Three proposed lower bounds for masses 2, 1 and 1 and charges −1, −1/2 and 12

In the 3D continuum (ħ = 1), three particles with masses 2, 1 and 1 and charges −1, −1/2 and 12 have
H = p₁²/4 + p₂²/2 + p₃²/2 + 1/(2r₁₂) − 12/r₁₃ − 6/r₂₃.
E is the bottom of the spectrum at zero total momentum, with no exchange symmetry imposed.
Test these claims.
(a) With reduced masses 2/3 and 1/2, the cross term p₁·p₂ vanishes for s orbitals and the repulsion is positive, so E ≥ −48 − 9.
(b) p₃² = (p₁ + p₂)² ≤ 2p₁² + 2p₂² decouples the particles, with masses 0.4 and 1/3. Dropping the repulsion, E ≥ −0.4·12²/2 − (1/3)·6²/2.
(c) Give each attracted particle half of p₃²/2, for reduced masses 1 and 2/3, and drop the repulsion: E ≥ −1·12²/2 − (2/3)·6²/2.

Final and intermediate bounds are rounded outwards (lower ones down, upper ones up), with their coefficients rounded in the safe direction. Gaps come from the printed bounds.

1. A trial state. Any state's mean energy bounds E from above. Put r₁₂ = x + y, r₁₃ = x + z, r₂₃ = y + z, with volume r₁₂r₁₃r₂₃ dx dy dz. For the weight exp(−αx − βy − γz), let Π = αβγ. In units of 1/Π³, the overlap (the integral of 1) is 2(α + β + γ)(αβ + αγ + βγ) − 4Π, and the integral of 1/r₁₂ is 2α²β² + (α + β + γ)Π. By parts, ψ = e^(−F) has ⟨p²⟩ = ⟨∇²F⟩/2. Take ψ = exp(−3r₁₂/2 − 13r₁₃/2 − 3r₂₃/2).
ψ² has (α, β, γ) = (16, 6, 16), Π = 1536 and overlap 2·38·448 − 4·1536 = 27904. 1/r₁₂ gives 2·96² + 58368 = 76800, 1/r₁₃ gives 2·256² + 58368 = 189440 and 1/r₂₃ gives 2·96² + 58368 = 76800.
Then p₁² gives (3/2)·76800 + (13/2)·189440 = 1346560, p₂² gives (3/2)·76800 + (3/2)·76800 = 230400 and p₃² gives (13/2)·189440 + (3/2)·76800 = 1346560. The kinetic energy is (1/4)·1346560 + (1/2)·230400 + (1/2)·1346560 = 1125120 and the net attraction is −(1/2)·76800 + 12·189440 + 6·76800 = 2695680.
Multiplying the exponents by λ gives ⟨H⟩ ≤ 40.3212λ² − 96.6055λ. At λ ≈ 1.198, E ≤ −96.6055²/(4·40.3212) ≤ −57.864.

2. A bound that holds. Since p₃² = (p₁ + p₂)² = 0.3p₁² − 3p₂²/7 + (10/7)(0.7p₁ + p₂)², the kinetic energy is at least that of masses 5/4 and 7/4 around a fixed centre. Without 1/(2r₁₂) the ground state is exp(−15r₁₃ − 21r₂₃/2), at −90 − 63/2 = −243/2, and the next level is 189/8 higher. The bare ground state has ⟨r₁₂⟩ = 3/30 + 3/21 − (3·15² + 7·15·(21/2) + 3·(21/2)²)/(2·(51/2)³) ≤ 0.1793, so by Cauchy–Schwarz 1/(2r₁₂) is at least (1/2)/0.1793 times its projector. That lifts this one state and leaves the next level where it is.
E ≥ −243/2 + min((1/2)/0.1793, 189/8) ≥ −118.712.

3. The claims.
(a) comes to −57, and is false: the trial state lies at least 0.864 below it. The term p₁·p₂ takes both signs, and a correlated state can make it negative.
(b) comes to −34.8, and is false: the trial state lies at least 23.064 below it. That raises the kinetic energy, where a lower bound has to lower it.
(c) comes to −84, and is sound. The two atoms don't commute, but a sum of operators is at least the sum of their minima.

Result: −84 ≤ E ≤ −57.864. Relative to the trial state's total binding, 57.864, the gaps are 105% (Bazley) and 45.2% (claim (c)).